Quantum bond vibrations in a C₁₈H₁₄⁻ skeleton with three six-membered rings

In a Su–Schrieffer–Heeger model without Coulomb terms, 19 π electrons in all, each of spin ½, move on 18 carbon atoms, bonded along 1–2–3–4–5–6–7–8–9–10–11–12–3, 5–10, 6–13–14–15–16–17–18–13. The one-electron matrix h has −t on each of the 20 bonds, and each t is the coordinate of its own untruncated oscillator, with the potential (t − 1)²/κ and the quantum ω. In units of an unstrained bond's hopping, κ = 1 and ω = 0.2. Enclose the ground energy E, counted from the free oscillators' zero-point energy.

Bounds are rounded outwards (lower ones down, upper ones up), and both terms of a bond's energy are rounded so as to lower it. The tables' gaps come from the printed numbers.

At t = 1, det(x + h) = (x − 1)²(x + 1)²(x¹⁴ − 18x¹² + 126x¹⁰ − 437x⁸ + 791x⁶ − 719x⁴ + 285x² − 36). The occupied Hückel levels are −2.433, −2.092, −1.805, −1.462, −1.226, −1.000, −1.000, −0.760, −0.480, 0.480, the last singly, which before rounding give −24.034. A Lewis structure that doubles 1–2, 3–12, 4–5, 6–7, 8–9, 10–11, 13–18, 14–15, at t = 2, gives E ≤ −8·3 = −24.

At any geometry the electrons' energy is at least −tr|X| + μ, with X = h − μ, and tr|X| ≤ tr(A + XA⁻¹X)/2 for every matrix A > 0. That is quadratic in the t's, so H lies above a set of softened harmonic oscillators. For μ = 0 and a diagonal A, each atom adds −A/2. A bond gains −ct², with c the mean of 1/A on its two atoms, and its ground energy is −c/(1 − κc) + (ω/2)(√(1 − κc) − 1).
A = 2.5, as in McClelland's bound, gives E ≥ −18·1.25 − 20(0.6667 + 0.0226) = −36.286. Better, take A = 1.9 on the one atom with one bond, 2.4 on the twelve atoms with two bonds and 2.8 on the five atoms with three bonds:
one bond of type 1–2: c = 215/456, 1 − κc = 241/456, energy −0.8922 − 0.0274
seven bonds of type 2–2: c = 5/12, 1 − κc = 7/12, energy −0.7143 − 0.0237
nine bonds of type 2–3: c = 65/168, 1 − κc = 103/168, energy −0.6311 − 0.0217
three bonds of type 3–3: c = 5/14, 1 − κc = 9/14, energy −0.5556 − 0.0199
So E ≥ −(1·1.9 + 12·2.4 + 5·2.8)/2 − 1·0.9196 − 7·0.738 − 9·0.6528 − 3·0.5755 = −36.0373.

From above, relaxing the bonds to t = 1 + κp, with p the bond order, moves the levels to −3.79, −3.36, −2.89, −2.31, −2.04, −1.70, −1.63, −1.36, −0.80, 0.80, at an elastic cost of 7.468. From the unrounded levels, that determinant gives E ≤ −31.472, and mixing in states with one phonon and one electron–hole pair gives E ≤ −31.637 (30 ms). The tables give upper minus lower bound relative to the upper bound's gain over Hückel, here 7.603. The choice A = |X|, with μ at the Fermi level, makes the inequality exact at one geometry, but here μ lies on the half-filled level, so |X| is singular. The first two rows are worked above, and the last bound is a separate certificate with a full matrix A.
A | E ≥ | gap
a number | −36.286 | 61%
by number of bonds | −36.0373 | 58%
optimized (20 ms) | −32.522 | 12%

The optimized A leaves frequencies of 0.42 to 0.78 times ω. Against the determinant it loses 1.050, 27% of that in the potential's minimum and 73% in zero-point energy, while the phonon admixture gains 0.165. Uncertified:
bonds | relaxed t | mean t in the lower bound
1–2 | 1.91 | 1.89
2–3 | 1.37 | 1.36
3–4 | 1.59 | 1.61
3–12 | 1.58 | 1.54
4–5 | 1.62 | 1.59
5–6 | 1.46 | 1.47
5–10 | 1.51 | 1.50
6–7 | 1.57 | 1.60
6–13 | 1.43 | 1.39
7–8 | 1.69 | 1.63
8–9 | 1.61 | 1.65
9–10 | 1.59 | 1.55
10–11 | 1.51 | 1.51
11–12 | 1.72 | 1.72
13–14, 13–18 | 1.58 | 1.58
14–15, 17–18 | 1.70 | 1.67
15–16, 16–17 | 1.64 | 1.63

one change | range of relaxed t | E ≥, optimized A | E ≤ | gap
ω = 0.03 | as above | −31.790 | −31.500 | 3.9%
ω = 0.3 | as above | −32.888 | −31.706 | 15%
ω = 0.5 | as above | −33.558 | −31.828 | 22%
ω = 1 | as above | −35.058 | −32.070 | 37%
κ = 0.1 | 1.04 to 1.09 | −24.970 | −24.800 | 22%
κ = 0.2 | 1.09 to 1.17 | −25.839 | −25.564 | 18%
κ = 0.3 | 1.13 to 1.26 | −26.694 | −26.326 | 16%
κ = 1.2 | 1.42 to 2.10 | −34.165 | −33.151 | 11%
κ = 1.5 | 1.50 to 2.40 | −36.625 | −35.421 | 11%